The one-electron bond of charges 0.3 and 0.24, over all distances

In atomic units and in the continuum, h = −∇²/2 − 0.3/r₁ − 0.24/r₂ has the ground-state energy ε when its centres are fixed R apart. Bound E, the least value of ε + 0.072/R.

Final and intermediate bounds are rounded outwards (lower ones down, upper ones up), with their coefficients and those of P rounded in the safe direction. The gap comes from the printed bounds.

1. Local energies at a few distances. Put ξ = (r₁ + r₂)/R, η = (r₂ − r₁)/R, x = (1 − η)/2 and ψ = (ξ + c)^σ·e^(βη − pξ)P(x), with σ = 0.54R/(2p) − 1. Then hψ/ψ + 2p²/R² = (GP/P − f)/(2r₁r₂), where y = 1/(ξ + c),
f = σ[2pc + σ + 1 − 2(p(c² − 1) + cσ)y + (σ − 1)(c² − 1)y²] and GP = x(1 − x)(4(p² − β²)P + 4βP′ − P″) + (1 − 2x)((2β − 0.06R)P − P′).
By Barta's inequality, P > 0 and GP ≥ P·max f prove that h is at least −2p²/R². P comes from the power series, and a polynomial is nonnegative on [0, 1] if its coefficients' running sums are.
R = 1.7, p = 0.433: σ = 0.918/0.866 − 1 ≈ 0.060046, and c = 0.96 gives f ≤ 0.1136 − 0.0028y + 0.0045y² ≤ 0.1136 for 0 < y ≤ 1/1.96. With β = 0.075, P = 1 − 0.066x + 0.121x² has GP − 0.1136P = 0.0004 − 0.0000144x + 0.041330304x² + 0.051818272x³ − 0.088022176x⁴ ≥ 0. So R²ε ≥ −0.374978.
R = 2.1, p = 0.526: σ = 1.134/1.052 − 1 ≈ 0.077947, and c = 0.95 gives f ≤ 0.1620 − 0.0035y + 0.0071y² ≤ 0.1621 for 0 < y ≤ 1/1.95. With β = 0.1, P = 1 − 0.089x + 0.178x² has GP − 0.1621P = 0.0009 + 0.0009449x + 0.081849544x² + 0.116065968x³ − 0.189873312x⁴ ≥ 0. So R²ε ≥ −0.553352.
R = 2.6, p = 0.637: σ = 1.404/1.274 − 1 ≈ 0.10204, and c = 0.94 gives f ≤ 0.2347 − 0.0044y + 0.0107y² ≤ 0.2353 for 0 < y ≤ 1/1.94. With β = 0.2, P = 1 + 0.008x + 0.249x² + 0.048x³ has GP − 0.2353P = 0.0007 + 0.0015456x + 0.000890908x² + 0.524306916x³ − 0.432702276x⁴ − 0.070227648x⁵ ≥ 0. So R²ε ≥ −0.811538.
R = 3.3, p = 0.777: σ = 1.782/1.554 − 1 ≈ 0.14672, and c = 0.93 gives f ≤ 0.3803 − 0.0092y + 0.0170y² ≤ 0.3803 for 0 < y ≤ 1/1.93. With β = 0.2, P = 1 − 0.179x + 0.345x² + 0.013x³ + 0.042x⁴ has GP − 0.3803P = 0.0007 + 0.0016317x + 0.000456536x² + 0.003078084x³ + 0.181827288x⁴ − 0.085975436x⁵ − 0.094706472x⁶ ≥ 0. So R²ε ≥ −1.207458.
R = 4.3, p = 0.97: σ = 2.322/1.94 − 1 ≈ 0.19691, and c = 0.92 gives f ≤ 0.5872 − 0.0126y + 0.0243y² ≤ 0.5873 for 0 < y ≤ 1/1.92. With β = 0.2, P = 1 − 0.446x + 0.567x² − 0.075x³ + 0.096x⁴ has GP − 0.5873P = 0.0007 + 0.0014038x + 0.0043733x² − 0.0003837x³ + 0.07224x⁴ + 0.2817516x⁵ − 0.3459456x⁶ ≥ 0. So R²ε ≥ −1.8818.
R = 5.5, p = 1.2: σ = 2.97/2.4 − 1 = 0.2375, and c = 0.9 gives f ≤ 0.807 + 0.007y + 0.035y² ≤ 0.821 for 0 < y ≤ 1/1.9. With β = 0.4, P = 1 − 0.36x + 0.75x² + 0.06x³ + 0.22x⁴ has GP − 0.821P = 0.009 + 0.01036x + 0.04795x² + 0.04514x³ + 1.85358x⁴ − 0.7956x⁵ − 1.1264x⁶ ≥ 0. So R²ε ≥ −2.88.

2. Between them. R²ε is concave, since in units of R the operator R²h is linear in R. So it lies above its chords, and for U = ε + 0.072/R:
R ≤ 1.4: the united atom gives R²ε ≥ −0.1458R², and U ≥ −0.0944.
1.4 to 1.7: R²ε ≥ 0.1305 − 0.2974R, so U ≥ 0.1305/R² − 0.2254/R ≥ −0.0945, with the minimum at R = 1.4.
1.7 to 2.1: R²ε ≥ 0.3832 − 0.4460R, so U ≥ 0.3832/R² − 0.374/R ≥ −0.0913, with the minimum at R ≈ 2.05.
2.1 to 2.6: R²ε ≥ 0.5310 − 0.5164R, so U ≥ 0.5310/R² − 0.4444/R ≥ −0.0930, with the minimum at R ≈ 2.39.
2.6 to 3.3: R²ε ≥ 0.6590 − 0.5656R, so U ≥ 0.6590/R² − 0.4936/R ≥ −0.0925, with the minimum at R ≈ 2.67.
3.3 to 4.3: R²ε ≥ 1.0180 − 0.6744R, so U ≥ 1.0180/R² − 0.6024/R ≥ −0.0892, with the minimum at R ≈ 3.38.
4.3 to 5.5: R²ε ≥ 1.6953 − 0.8319R, so U ≥ 1.6953/R² − 0.7599/R ≥ −0.0852, with the minimum at R ≈ 4.46.
R ≥ 5.5: ε rises with R (Lieb and Simon), so U ≥ −2.88/5.5² ≥ −0.0953.
The least of these gives E ≥ −0.0953.

3. A trial state at R = 2.5. Take e^(−0.58ξ)Y with Y = 1 + 0.08η + 0.07η². The volume element is (ξ² − η²)dξ dη. So for charges Z₁ and Z₂ and a decay rate w in ξ, ⟨h⟩ = 2⟨w²(ξ² − 1) + (1 − η²)Y′²/Y² − R(Z₁ + Z₂)ξ − R(Z₁ − Z₂)η⟩/(R²⟨ξ² − η²⟩), with separate averages over ξ and η. The weight e^(−1.16ξ) on ξ > 1 gives ⟨ξ⟩ = 54/29 and ⟨ξ²⟩ = 3541/841. Also
Y² = 1 + 0.16η + 0.1464η² + 0.0112η³ + 0.0049η⁴ and (1 − η²)Y′² = 0.0064 + 0.0224η + 0.0132η² − 0.0224η³ − 0.0196η⁴.
The weight Y² has mean 1.04978 on |η| < 1, and gives ⟨η⟩ = 8336/157467, ⟨η²⟩ ≈ 0.34609 and ⟨(1 − η²)Y′²/Y²⟩ = 344/52489. So
⟨h⟩ ≈ 2(0.58²·3.2105 + 0.0065538 − 1.35·1.8621 − 0.15·0.052938)/(2.5²(4.2105 − 0.34609)), and ⟨h⟩ ≤ −0.1188. Hence E ≤ −0.1188 + 0.072/2.5 = −0.09.

Result: −0.0953 ≤ E ≤ −0.09. The gap is 11.8% of the trial state's bond energy, 0.045. Numerical separation gives −0.0901 (uncertified), 0.0052 above the lower bound and 0.0001 below the upper. Against the separated limit −0.045, the bond is worth between 0.045 and 0.0503. The weakest stretch starts at R = 5.5.